Hydrogen in a hard sphere with a trigonal field

In atomic units and without spin, H = ½p² − 1/r + 0.005(x³ − 3xy²) in the continuum ball r < 6, with ψ = 0 at its wall. Enclose E, the lowest level with L_z ≡ 0 mod 3, even parity in y and even parity in z. Levels are counted within that sector.

Bounds are rounded outwards (lower ones and floors down, upper ones up). Gaps come from the printed numbers.

Split off U = 0.005(x³ − 3xy²), which is at least −1.08 in the ball. The rest separates, and local energies bound its first levels:
level | orbital (m) | at least | with U = −1.08
1 | 1s | −0.4993 | −1.5793
2 | 2s | 0.0127 | −1.0673
3 | 3d (0) | 0.1803 | −0.8997
4 | 4f (3) | 0.4215 | −0.6585
5 | 3s | 0.6317 | −0.4483
6 | 5g (0) | 0.6875 | −0.3925
7 | 4d (0) | 0.8020 | −0.2780
8 | 6h (3) | 0.9829 | −0.0971
9 | 5f (3) | 1.1933 | 0.1133
10 | 7i (0) | 1.3092 | 0.2292

Try f = (6 − r)Y(0, 0), where Y(ℓ, m) are normalized spherical harmonics with Condon–Shortley signs, taken real and going as cos mφ.
  (x³ − 3xy²)Y(0, 0) = r³[−(2√70/35)Y(3, 3)], and ⟨r³⟩ = 270/7.
With ⟨½p²⟩ = 5/36 and ⟨1/r⟩ = 5/12, E ≤ 5/36 − 5/12 ≤ −0.2777, and the variance is 0.1010. Temple's bound E ≥ ⟨H⟩ − variance/(ρ − ⟨H⟩) needs a floor ρ under level 2 but above ⟨H⟩, and −1.0673 is too low.

To raise it, replace U by sU − 1.08(1 − s), so that every level rises with s. A floor ρ for one level then stays valid at larger s. There, each negative root of (H − ρ)v = μ(H − ρ)²v in a basis gives a floor ρ + 1/μ for one of the levels below (Lehmann). With 123 polynomials, and each s chosen beforehand from their Ritz values:
s | floor used | new floors, from level 1 | seconds, given the matrices
0.1 | 0.2292 for level 10 | −1.4713, −0.9599, −0.7923, −0.5507, −0.3400, −0.2852, −0.1704, 0.0112, 0.2199 | 0.007
0.25 | 0.2199 for level 9 | −1.3094, −0.8007, −0.6336, −0.3898, −0.1767, −0.1267, −0.0102, 0.1749 | 0.006
0.4 | 0.1749 for level 8 | −1.1475, −0.6443, −0.4773, −0.2298, −0.0124, 0.0288, 0.1486 | 0.006
0.5 | 0.1486 for level 7 | −1.0397, −0.5416, −0.3743, −0.1236, 0.0974, 0.1312 | 0.006
0.7 | 0.0974 for level 5 | −0.8240, −0.3407, −0.1701, 0.0874 | 0.005
0.9 | 0.0874 for level 4 | −0.6085, −0.1468, 0.0329 | 0.005
1 | 0.0329 for level 3 | −0.5007, −0.0528 | 0.005
With ρ = −0.0528 as the floor for level 2, the single function f gives about −0.27778 − 0.1010/0.2250, so E ≥ −0.73. Three orthogonal functions, each normalized, do better:
function | row of H | row of H² | coefficient
(6 − r)Y(0, 0) | −0.2778, −0.1271, 0 | 0.1782, −0.0631, −0.0616 | 15
r³(6 − r)Y(3, 3) | −0.1271, 0.5347, 0.3614 | −0.0631, 0.7585, 1.6395 | 3
r³(6 − r)(r − 9/2)Y(3, 3) | 0, 0.3614, 1.5949 | −0.0616, 1.6395, 5.9758 | −1
That mixture has ⟨H⟩ ≈ −69.7052/235 ≈ −0.2966, ⟨H²⟩ ≈ 39.2293/235 ≈ 0.1669 and variance 0.0789, so −0.63 ≤ E ≤ −0.29.

Lehmann's lower bound is Temple's for the best mixture. Here it and Ritz's upper bound use polynomials in r, x, y and z that vanish at the wall, and Δ ≈ 0.448 is the distance to level 2.
degree | functions | Lehmann from −0.0528 | Ritz | gap/Δ | seconds, given the matrices
1 | 1 | −0.73 | −0.27 | 1.0 | 0.003
2 | 2 | −0.69 | −0.39 | 0.67 | 0.003
3 | 4 | −0.67 | −0.47 | 0.45 | 0.003
4 | 7 | −0.565 | −0.496 | 0.15 | 0.003
5 | 11 | −0.5092 | −0.5002 | 0.020 | 0.004
7 | 23 | −0.500741 | −0.500691 | 1.1e-4 | 0.004
9 | 41 | −0.50069959 | −0.50069882 | 1.7e-6 | 0.005
11 | 67 | −0.500699212 | −0.500699153 | 1.3e-7 | 0.007
The first floor, −1.0673, is below E itself.

The best function has ⟨x³ − 3xy²⟩ ≈ −0.633 (f has 0), and its largest weights are 0.9982 on Y(0, 0), 0.0017 on Y(3, 3), 5.5e-5 on Y(2, 0), 1.6e-5 on Y(6, 6) and 3.5e-6 on Y(4, 0) (uncertified).

Scaling the applied field:
factor | steps in s | level 2's floor before | after | lower | upper
0.1 | 1 | −0.0953 | 0.0121 | −0.499291 | −0.499290
0.3 | 2 | −0.3113 | 0.0077 | −0.499394 | −0.499393
0.7 | 6 | −0.7433 | −0.0167 | −0.499937 | −0.499936
1 | 7 | −1.0673 | −0.0528 | −0.500700 | −0.500699
1.3 | 8 | −1.3913 | −0.2801 | −0.501893 | −0.501892